LiH₃⁵⁺ as a square: a lower bound from the local energy of a combination of Slater functions

An electron moves around these fixed nuclei, with positions (x, y, z) in bohr:
  1: charge 3 at (0.04, 0.04, 0)
  2: charge 1 at (−0.56, 0.04, 0)
  3: charge 1 at (−0.56, −0.56, 0)
  4: charge 1 at (0.04, −0.56, 0)
E is the ground-state energy. In atomic units, without the constant repulsion between the nuclei, H = −∇²/2 + V, where V is the sum over the nuclei of −(charge)/(distance from the nucleus). Write Δ for ∇².
A variational calculation with many Gaussians gives E ≈ −9.099 (computed). The task is to prove a lower bound without a basis set.

Terms that are alike share a coefficient, and are written as sums:
  Σ is over all the nuclei
  Σ_A is over nucleus 1
  Σ_C is over nucleus 3
  Σ_K is over the pairs (1, 2) and (1, 4), 0.60 apart
  Σ_L is over the pairs (2, 3) and (4, 3), 0.60 apart
  Σ_M is over the pair (1, 3), 0.85 apart
  Σ_N is over the pair (2, 4), 0.85 apart
Inside a sum, a is the electron's distance from the first nucleus and b from the second. So |∇a| = 1 and Δa = 2/a, and c = ∇a·∇b is the cosine of the angle between the directions to the two nuclei. Also r² = x² + y² + z².

For a positive function P, which may have cusps but no kink across a surface, the local energy of φ = P is
  W = Hφ/φ = V − ΔP/(2P).
For any state ψ, integration by parts gives ⟨ψ|H − W|ψ⟩ = ∫|∇ψ − ψ∇φ/φ|²/2 ≥ 0, so E ≥ inf W (Barta's inequality). If P is a linear combination of fixed functions, W ≥ a given bound is one linear constraint on the coefficients for each point, so the best bound comes from linear programs, and needs no integrals. Only a few constraints are active. Adding a multiple of f to P changes W at the rate ((V − W)f − Δf/2)/P. The sum of these rates, weighted by the active constraints' Lagrange multipliers, is the rate at which the best bound starts to change, so it gives the coefficient's sign. The exception is an f that outgrows P far away, as a negative coefficient would then make P negative. Limits are for ε → 0⁺. Where W diverges, the constraint is that its leading coefficient is not negative, and the rates are those of that coefficient. The rates use the printed coefficients. Multipliers and optimized values are only computed. The multipliers add up to 1, apart from those where W diverges, and negligible ones are left out. “Proved” means that P > 0 and W ≥ the bound were verified for all configurations by interval arithmetic on boxes, with 1/r as a coordinate far away, and with each pole bounded through its coefficient. Proved bounds are rounded down, and the gaps and their percentages come from the bounds and E as printed.

Far away, W tends to −k²/2 if P falls off as exp(−kr), so the bound can only approach E if k ≤ √(−2E) ≈ 4.27. Start with equal orbitals on all the nuclei, P = Σ(exp(−3.7a)). At a nucleus, W has a pole with coefficient 3.7/P minus the charge. For one nucleus of each kind:
  nucleus 1: P ≈ 1.261, coefficient −0.066
  nucleus 2: P ≈ 1.261, coefficient 1.934
  nucleus 3: P ≈ 1.261, coefficient 1.934
A negative pole leaves W unbounded below, so this gives no bound.

Each new term comes from a scan of simple ones, with exponents and constants sized from the variational calculation. Every candidate in turn is added, with all the coefficients roughly optimized, and is set aside if that fails or makes them very large. One of the rest is picked by how close its bound comes to the computed E, with a penalty for a long formula. The other candidates shown are sampled afterwards, favouring those that gain, but leaving out any that beat it or nearly tie. Pairs of the candidates shown are tried too, though some may be skipped. A pair is kept only if it looks clearly better than those tried that include the term picked and have no tiny coefficient. The search also tries dropping a term that it added earlier. These tries are reported only when they are adopted.

Round 1. About 130 candidates are tried for a term βf, including these:
  f = Σ_M(exp(−3.7a)/(0.5 + b)), Δf = Σ_M((−7.4/(a(0.5 + b)) + 13.69/(0.5 + b) − 2/(b(0.5 + b)²) + 7.4c/(0.5 + b)² + 2/(0.5 + b)³) exp(−3.7a)).
  f = Σ_L(ab exp(−3a − 3b)), Δf = Σ_L((2a/b + 2b/a − 6a(2 + c) − 6b(2 + c) + 2c + 18ab(1 + c)) exp(−3a − 3b)).
  f = Σ_A(a² exp(−3.7a)), Δf = Σ_A((6 − 22.2a + 13.69a²) exp(−3.7a)). It outgrows P far away, so β ≥ 0.
  f = Σ_M(exp(−3.7a − 1.85b)), Δf = Σ_M((−7.4/a − 3.7/b + 3.4225(5 + 4c)) exp(−3.7a − 1.85b)).
  f = Σ_M(exp(−3.7b)/(1 + a)), Δf = Σ_M((−7.4/(b(1 + a)) + 13.69/(1 + a) − 2/(a(1 + a)²) + 7.4c/(1 + a)² + 2/(1 + a)³) exp(−3.7b)).
With all the coefficients optimized again:
  f | best β | bound
  Σ_M(exp(−3.7a)/(0.5 + b)) | 5.1 | −10.5
  Σ_L(ab exp(−3a − 3b)) | −4.1 | −14.3
  Σ_A(a² exp(−3.7a)) | no bound
  Σ_M(exp(−3.7a − 1.85b)) | 3.8 | −11.4
  Σ_M(exp(−3.7b)/(1 + a)) | −1.4 | −14.3
Keep Σ_M(exp(−3.7a)/(0.5 + b)), so that P = Σ(exp(−3.7a)) + β Σ_M(exp(−3.7a)/(0.5 + b)).
With β = 5, E ≥ −10.55 is proved, which leaves a gap of 1.5 to the computed E.
At the optimum, the active constraint is:
  (1) (−0.29, 0.2, 0), 0.31 from nucleus 2: multiplier 1

Round 2. About 130 candidates are tried for a term γf, including these:
  f = Σ_L(ab exp(−3a − 3b)).
  f = Σ_K(exp(−1.85a − 1.85b)), Δf = Σ_K((−3.7/a − 3.7/b + 6.845(1 + c)) exp(−1.85a − 1.85b)).
  f = Σ_K((a − b)² exp(−1.85a − 1.85b)), Δf = Σ_K((4(a − b)/a − 3.7(a − b)²/a − 4(a − b)/b − 3.7(a − b)²/b + 4(1 − c) + 6.845(1 + c)(a − b)²) exp(−1.85a − 1.85b)).
  f = Σ_K(exp(−3.7a)/(1 + b)), Δf = Σ_K((−7.4/(a(1 + b)) + 13.69/(1 + b) − 2/(b(1 + b)²) + 7.4c/(1 + b)² + 2/(1 + b)³) exp(−3.7a)).
  f = Σ_N(ab exp(−3a − 3b)), Δf = Σ_N((2a/b + 2b/a − 6a(2 + c) − 6b(2 + c) + 2c + 18ab(1 + c)) exp(−3a − 3b)).
With all the coefficients optimized again:
  f | rate at (1) | best γ | bound
  Σ_L(ab exp(−3a − 3b)) | 0.0065 | 15 | −10.47
  Σ_K(exp(−1.85a − 1.85b)) | 0.92 | 1.3 | −10.03
  Σ_K((a − b)² exp(−1.85a − 1.85b)) | −0.49 | −1.4 | −10.14
  Σ_K(exp(−3.7a)/(1 + b)) | 0.30 | 0.70 | −10.40
  Σ_N(ab exp(−3a − 3b)) | 0.013 | 14 | −10.44
Keep Σ_K(exp(−1.85a − 1.85b)), so that P = Σ(exp(−3.7a)) + β Σ_M(exp(−3.7a)/(0.5 + b)) + γ Σ_K(exp(−1.85a − 1.85b)).
With γ = 1.3 and β = 7, E ≥ −10.04 is proved, which leaves a gap of 0.94.
At the optimum, the active constraints are:
  (1) (0.24, 0.24, 0), 0.28 from nucleus 1: multiplier 0.51
  (2) (−0.29, −0.29, 0.5), 0.63 from nucleus 3: multiplier 0.49

Round 3. About 130 candidates are tried for a term δf, including these:
  f = Σ_L(a² exp(−3.7b)), Δf = Σ_L((6 − 7.4a²/b + 13.69a² − 14.8ac) exp(−3.7b)). It outgrows P far away, so δ ≥ 0.
  f = Σ_C(a² exp(−3.7a)), Δf = Σ_C((6 − 22.2a + 13.69a²) exp(−3.7a)). It outgrows P far away, so δ ≥ 0.
  f = Σ_K(ab exp(−3a − 3b)), Δf = Σ_K((2a/b + 2b/a − 6a(2 + c) − 6b(2 + c) + 2c + 18ab(1 + c)) exp(−3a − 3b)).
  f = Σ_N(ab exp(−3a − 3b)).
  f = Σ_C(exp(−3.7a)), Δf = Σ_C((13.69 − 7.4/a) exp(−3.7a)).
With all the coefficients optimized again:
  f | rates at (1), (2) | weighted sum | best δ | bound
  Σ_L(a² exp(−3.7b)) | −0.038, −0.042 | −0.040 | no gain (meaning under about 1% of what is left to gain)
  Σ_C(a² exp(−3.7a)) | −0.028, 0.15 | 0.059 | 0.39 | −10.01
  Σ_K(ab exp(−3a − 3b)) | 0.018, 0.062 | 0.040 | 7.6 | −9.82
  Σ_N(ab exp(−3a − 3b)) | −0.0058, 0.042 | 0.018 | 1.8 | −10.01
  Σ_C(exp(−3.7a)) | −0.049, 0.0049 | −0.023 | no gain
Keep Σ_K(ab exp(−3a − 3b)), so that P = Σ(exp(−3.7a)) + β Σ_M(exp(−3.7a)/(0.5 + b)) + γ Σ_K(exp(−1.85a − 1.85b)) + δ Σ_K(ab exp(−3a − 3b)).
With δ = 8, γ = 0.7 and β = 7, E ≥ −9.84 is proved, which leaves a gap of 0.74.
At the optimum, the active constraints are:
  (1) (0.2, 0.2, 0), 0.23 from nucleus 1: multiplier 0.71
  (2) (−0.34, 0.12, 0), 0.23 from nucleus 2: multiplier 0.29

Round 4. So far k = 3.7. Try other values in P = Σ(exp(−ka)) + β Σ_M(exp(−ka)/(0.5 + b)) + γ Σ_K(exp(−0.5ka − 0.5kb)) + δ Σ_K(ab exp(−3a − 3b)), optimizing the coefficients for each:
  k = 3: −10.21
  k = 3.4: −9.92
  k = 3.7: −9.82
  k = 4: −9.96
  k = 4.2: −10.29
So k stays at 3.7.

Round 5. About 130 candidates are tried for a term ηf, including these:
  f = Σ_M((a − b) exp(−3.7a)), Δf = Σ_M((2/a − 7.4(a − b)/a − 2/b + 7.4(c − 1) + 13.69(a − b)) exp(−3.7a)).
  f = Σ_K(exp(−3.7a − 1.85b)), Δf = Σ_K((−7.4/a − 3.7/b + 3.4225(5 + 4c)) exp(−3.7a − 1.85b)).
  f = Σ_M(b exp(−3.7a)), Δf = Σ_M((2/b − 7.4b/a + 13.69b − 7.4c) exp(−3.7a)). It outgrows P far away, so η ≥ 0.
  f = Σ_A(exp(−10a)), Δf = Σ_A((100 − 20/a) exp(−10a)).
  f = Σ_M(exp(−1.85a − 1.85b)), Δf = Σ_M((−3.7/a − 3.7/b + 6.845(1 + c)) exp(−1.85a − 1.85b)).
  f = Σ_L(exp(−0.74a − 2.96b)), Δf = Σ_L((−1.48/a − 5.92/b + 0.5476(17 + 8c)) exp(−0.74a − 2.96b)).
  f = Σ_M(b² exp(−3.7a)), Δf = Σ_M((6 − 7.4b²/a + 13.69b² − 14.8bc) exp(−3.7a)). It outgrows P far away, so η ≥ 0.
With all the coefficients optimized again:
  f | rates at (1), (2) | weighted sum | best η | bound
  Σ_M((a − b) exp(−3.7a)) | −0.86, 0.33 | −0.51 | −1.6 | −9.57
  Σ_K(exp(−3.7a − 1.85b)) | −0.180, 0.444 | 0.00096 | no gain
  Σ_M(b exp(−3.7a)) | 0.84, −0.30 | 0.51 | 1.2 | −9.60
  Σ_A(exp(−10a)) | −0.47, −0.23 | −0.40 | −0.26 | −9.73
  Σ_M(exp(−1.85a − 1.85b)) | −0.12, −0.029 | −0.094 | −0.73 | −9.77
  Σ_L(exp(−0.74a − 2.96b)) | −0.16, −0.29 | −0.20 | −0.25 | −9.78
  Σ_M(b² exp(−3.7a)) | 1.2, −0.42 | 0.73 | 0.78 | −9.65
Keep Σ_M((a − b) exp(−3.7a)), so that P = Σ(exp(−3.7a)) + β Σ_M(exp(−3.7a)/(0.5 + b)) + γ Σ_K(exp(−1.85a − 1.85b)) + δ Σ_K(ab exp(−3a − 3b)) + η Σ_M((a − b) exp(−3.7a)).
With η = −1.6, δ = 17, γ = 2.2 and β = 7.2, E ≥ −9.58 is proved, which leaves a gap of 0.48.
At the optimum, the active constraints are:
  (1) (−0.45, −0.45, 0.45), 0.48 from nucleus 3: multiplier 0.56
  (2) (0.18, −0.1, 0), 0.20 from nucleus 1: multiplier 0.38
  (3) (−0.44, −0.04, 0), 0.14 from nucleus 2: multiplier 0.06

Round 6. About 130 candidates are tried for a term ζf, including these:
  f = Σ_C(exp(−6a)), Δf = Σ_C((36 − 12/a) exp(−6a)).
  f = Σ_M(exp(−5a − 5b)), Δf = Σ_M((−10/a − 10/b + 50 + 50c) exp(−5a − 5b)).
  f = Σ_K(a exp(−3.7b)), Δf = Σ_K((2/a − 7.4a/b + 13.69a − 7.4c) exp(−3.7b)). It outgrows P far away, so ζ ≥ 0.
  f = Σ_N(exp(−1.85a − 1.85b)/(a + b)), Δf = Σ_N((−3.7/(a(a + b)) − 3.7/(b(a + b)) + 6.845(1 + c)/(a + b) − 2/(a(a + b)²) − 2/(b(a + b)²) + 7.4(1 + c)/(a + b)² + 4(1 + c)/(a + b)³) exp(−1.85a − 1.85b)).
With all the coefficients optimized again:
  f | rates at (1), (2), (3) | weighted sum | best ζ | bound
  Σ_C(exp(−6a)) | −0.22, −0.022, −0.16 | −0.14 | −0.51 | −9.51
  Σ_M(exp(−5a − 5b)) | −0.017, −0.0091, −0.0047 | −0.013 | −8.5 | −9.49
  Σ_K(a exp(−3.7b)) | 0.13, −0.33, 0.097 | −0.047 | no gain
  Σ_N(exp(−1.85a − 1.85b)/(a + b)) | −0.0113, −0.155, 1.29 | 0.012 | no gain
Keep Σ_M(exp(−5a − 5b)), so that P = Σ(exp(−3.7a)) + β Σ_M(exp(−3.7a)/(0.5 + b)) + γ Σ_K(exp(−1.85a − 1.85b)) + δ Σ_K(ab exp(−3a − 3b)) + η Σ_M((a − b) exp(−3.7a)) + ζ Σ_M(exp(−5a − 5b)).
With ζ = −8, η = −1.4, δ = 17, γ = 2.7 and β = 8.6, E ≥ −9.5 is proved, which leaves a gap of 0.40.
At the optimum, the active constraints are:
  (1) (−0.46, −0.17, 0), 0.23 from nucleus 2: multiplier 0.39
  (2) (0.21, −0.03, 0), 0.18 from nucleus 1: multiplier 0.31
  (3) (−0.46, −0.46, 0.48), 0.50 from nucleus 3: multiplier 0.3

Round 7. About 120 candidates are tried for a term κf, including these:
  f = Σ_M((b² − a²) exp(−6b)), Δf = Σ_M((12a²/b − 36b − 36a² + 24ac + 36b²) exp(−6b)).
  f = Σ_M(exp(−1.85a − 3.7b)), Δf = Σ_M((−3.7/a − 7.4/b + 3.4225(5 + 4c)) exp(−1.85a − 3.7b)).
  f = Σ_L((a − b)² exp(−1.85a − 1.85b)), Δf = Σ_L((4(a − b)/a − 3.7(a − b)²/a − 4(a − b)/b − 3.7(a − b)²/b + 4(1 − c) + 6.845(1 + c)(a − b)²) exp(−1.85a − 1.85b)).
  f = Σ_L((a + b) exp(−1.85a − 1.85b)), Δf = Σ_L((2/a − 3.7(a + b)/a + 2/b − 3.7(a + b)/b − 7.4(1 + c) + 6.845(1 + c)(a + b)) exp(−1.85a − 1.85b)). It outgrows P far away, so κ ≥ 0.
  f = Σ_M(exp(−3.7a − 1.85b)).
With all the coefficients optimized again:
  f | rates at (1), (2), (3) | weighted sum | best κ | bound
  Σ_M((b² − a²) exp(−6b)) | 0.26, −0.0057, 0.22 | 0.17 | 0.43 | −9.43
  Σ_M(exp(−1.85a − 3.7b)) | 0.092, −0.036, 0.0011 | 0.025 | 1.2 | −9.47
  Σ_L((a − b)² exp(−1.85a − 1.85b)) | −0.28, −0.023, −0.11 | −0.15 | −1.4 | −9.39
  Σ_L((a + b) exp(−1.85a − 1.85b)) | −0.14, −0.28, 0.90 | 0.13 | 0.089 | −9.48
  Σ_M(exp(−3.7a − 1.85b)) | 0.049, −0.018, −0.021 | 0.0072 | 2.8 | −9.48
Keep Σ_L((a − b)² exp(−1.85a − 1.85b)), so that P = Σ(exp(−3.7a)) + β Σ_M(exp(−3.7a)/(0.5 + b)) + γ Σ_K(exp(−1.85a − 1.85b)) + δ Σ_K(ab exp(−3a − 3b)) + η Σ_M((a − b) exp(−3.7a)) + ζ Σ_M(exp(−5a − 5b)) + κ Σ_L((a − b)² exp(−1.85a − 1.85b)).
With κ = −1.4, ζ = −13, η = −1.4, δ = 13, γ = 2.9 and β = 9, E ≥ −9.4 is proved, which leaves a gap of 0.30.

In all, P = Σ(exp(−3.7a)) + 9 Σ_M(exp(−3.7a)/(0.5 + b)) + 2.9 Σ_K(exp(−1.85a − 1.85b)) + 13 Σ_K(ab exp(−3a − 3b)) − 1.4 Σ_M((a − b) exp(−3.7a)) − 13 Σ_M(exp(−5a − 5b)) − 1.4 Σ_L((a − b)² exp(−1.85a − 1.85b))
gives E ≥ −9.4. The gap is 3.3% of the binding energy, −E.